Lowest level of a quantum-well structure with 500 meV barriers

In this cross-section the outer rectangles reach to infinity. The inner columns are 6, 4 and 3 nm wide, and the inner rows, from the top, 5, 8 and 6 nm high.

  1    2    3    4    5
  6   [7]   8   [9] [10]
[11] [12] [13] [14]  15
 16  [17] [18]  19   20
 21   22  [23]  24   25

Brackets mark the well material, with V = 0 and effective mass m = 0.04. Elsewhere V = 500 meV and m = 0.08. Bound the lowest level E of −∇·c∇ + V in the plane, where c = (38.1/m) meV·nm², and its binding energy below the continuum of the quantum wells. Where is the coarse lower bound's slack?

Bounds, including those on the binding energy, are rounded outwards (lower ones down, upper ones up). Gaps and binding energies come from the printed bounds.

In meV and nm, c = 952.5 in the well and 476.3 outside. Motion along any one column or row costs at least that line's one-dimensional lowest level ε.

line | well widths | ε ≥
column 1, 6, 11, 16, 21 | 8 nm | 67.1
column 2, 7, 12, 17, 22 | 19 nm | 17.9
column 3, 8, 13, 18, 23 | unbounded | 0
column 4, 9, 14, 19, 24 | 13 nm | 33
column 5, 10, 15, 20, 25 | 5 nm | 121.8
row 1, 2, 3, 4, 5 | no well | 500
row 6, 7, 8, 9, 10 | 6 nm and unbounded | 0
row 11, 12, 13, 14, 15 | unbounded | 0
row 16, 17, 18, 19, 20 | 10 nm | 49
row 21, 22, 23, 24, 25 | 4 nm | 156

The outermost lines put the continuum's edge between 67.194 and 67.195. With ε as the potential along the other axis, and the smaller c throughout, the adiabatic bound is E ≥ 26.2 by columns and 15.8 by rows. Hard walls around a 10×14 nm rectangle give E ≤ 952.5×37π²/2450 ≤ 142.0, too high to show binding.

Hersch's method gives each shared border its own number p, and adds p∫ψ² over that border to the energy on one side and −p∫ψ² on the other, which changes nothing in total. Each rectangle then separates into intervals with these Robin coefficients at their ends (c∂ψ/∂n + pψ = 0), and E is at least the lowest rectangle's level. The table gives each interval's two coefficients and its ground state, with rounded constants and coordinates measured within the rectangle, and adds up the exact levels, each rounded down.

rectangle | x ends: ground state | y ends: ground state | level ≥
1 | (open, −450): exp(0.945x) | (−95, open): exp(−0.199y) | 500 − 425.2 − 19.0 = 55.8
2 | (450, 430): sin(0.390x + 0.39) | (−495, open): exp(−1.04y) | 500 + 72.5 − 514.5 = 58.0
3 | (−430, −380): cosh(0.919(4−x) − 1.3) | (−140, open): exp(−0.294y) | 500 − 402.6 − 41.2 = 56.2
4 | (380, 30): sin(0.414x + 0.48) | (−500, open): exp(−1.05y) | 500 + 81.7 − 525.0 = 56.7
5 | (−30, open): exp(−0.0630x) | (−460, open): exp(−0.966y) | 500 − 1.9 − 444.4 = 53.7
6 | (open, −225): exp(0.472x) | (−400, 95): cosh(0.840(5−y) + 0.24) | 500 − 106.3 − 336.2 = 57.5
7 | (225, 300): cos(0.266x − 0.73) | (−175, 495): sinh(0.135(5−y) + 0.27) | 67.3 − 17.5 = 49.8
8 | (−300, −230): cosh(0.668(4−x) − 0.91) | (−335, 140): cosh(0.704(5−y) + 0.44) | 500 − 212.8 − 236.0 = 51.2
9 | (230, 145): cos(0.343x − 0.61) | (−255, 500): sinh(0.253(5−y) + 0.53) | 112.3 − 61.1 = 51.2
10 | (−145, open): exp(−0.152x) | (90, 460): sin(0.276(5−y) + 0.52) | −22.1 + 72.6 = 50.5
11 | (open, −100): exp(0.105x) | (365, 400): sin(0.252(8−y) + 0.54) | −10.5 + 60.6 = 50.1
12 | (100, 60): cos(0.160x − 0.58) | (80, 175): cos(0.164y − 0.47) | 24.2 + 25.6 = 49.8
13 | (−60, 175): cos(0.126x + 0.46) | (90, 335): sin(0.191(8−y) + 0.50) | 15.2 + 34.8 = 50.0
14 | (−175, 455): sin(0.0888(3−x) + 0.18) | (210, 255): cos(0.213y − 0.80) | 7.5 + 43.1 = 50.6
15 | (−455, open): exp(−0.955x) | (220, −90): sinh(0.180y + 0.41) | 500 − 434.7 − 15.5 = 49.8
16 | (open, −280): exp(0.588x) | (130, −365): cosh(0.766y + 0.37) | 500 − 164.7 − 279.8 = 55.5
17 | (280, 40): cos(0.198x − 0.98) | (430, −80): sin(0.115y + 0.25) | 37.3 + 12.6 = 49.9
18 | (−40, 410): sin(0.226(4−x) + 0.48) | (250, −90): sin(0.0489y + 0.18) | 48.6 + 2.2 = 50.8
19 | (−410, 405): cosh(0.861(3−x) + 2.5) | (30, −210): cosh(0.444y + 0.14) | 500 − 353.1 − 94.0 = 52.9
20 | (−405, open): exp(−0.850x) | (45, −220): cosh(0.464y + 0.21) | 500 − 344.5 − 102.7 = 52.8
21 | (open, −440): exp(0.924x) | (open, −130): exp(0.273y) | 500 − 406.6 − 35.5 = 57.9
22 | (440, −165): sinh(0.341x + 0.39) | (open, −430): exp(0.903y) | 500 − 55.5 − 388.3 = 56.2
23 | (165, 460): cos(0.351x − 0.46) | (open, −250): exp(0.262y) | 117.0 − 65.7 = 51.3
24 | (−460, 460): exp(−0.966x) | (open, −30): exp(0.0630y) | 500 − 444.4 − 1.9 = 53.7
25 | (−460, open): exp(−0.966x) | (open, −45): exp(0.0945y) | 500 − 444.4 − 4.3 = 51.3

Hence E ≥ 49.8, set by rectangles 7, 12 and 15. Subdividing tightens this. Each row below uses the optimal p on its grid for the lower bound, and Rayleigh–Ritz with piecewise biquadratic functions for the upper one. Those end in exponential tails.

parts per inner side | per open side | numbers p | lower | upper | gap/binding | time
1 | 1 | 40 | 50.22 | 58.52 | 59% | 7 ms
2 | 2 | 180 | 52.16 | 53.51 | 9.6% | 20 ms
4 | 4 | 760 | 52.80 | 53.16 | 2.6% | 70 ms
8 | 8 | 3120 | 53.029 | 53.122 | 0.66% | 0.5 s
16 | 17 | 13284 | 53.094 | 53.118 | 0.17% | 5.1 s

It binds by 14.076 to 14.101 meV (the table divides by the first), where the adiabatic bound allows 41.0 and the certificate 17.4.

With undivided rectangles, the best p makes all 25 levels equal, and their Lagrange multipliers act as probabilities. On the best trial state the 25 inequalities have a total slack of 53.118 − 50.22 ≈ 2.9. The shares, uncertified, are:

rectangle | multiplier | trial probability | slack
12 | 34.2% | 36.4% | 8.6%
11 | 20.4% | 18.6% | 7.0%
13 | 15.2% | 16.2% | 3.1%
17 | 12.0% | 11.6% | 6.3%
18 | 6.3% | 6.2% | 1.6%
7 | 4.6% | 4.0% | 5.4%
14 | 3.5% | 3.4% | 3.2%
16 | 0.7% | 0.8% | 26.9%
6 | 0.6% | 0.6% | 14.0%
8 | 0.4% | 0.5% | 7.4%
23 | 0.6% | 0.4% | 1.2%
19 | 0.3% | 0.4% | 5.6%
9 | 0.3% | 0.3% | 2.3%
22 | 0.2% | 0.2% | 3.3%
15 | 0.2% | 0.2% | 2.1%
10 | 0.4% | 0.1% | 1.1%
the other nine together | 0.1% | 0.1% | 0.9%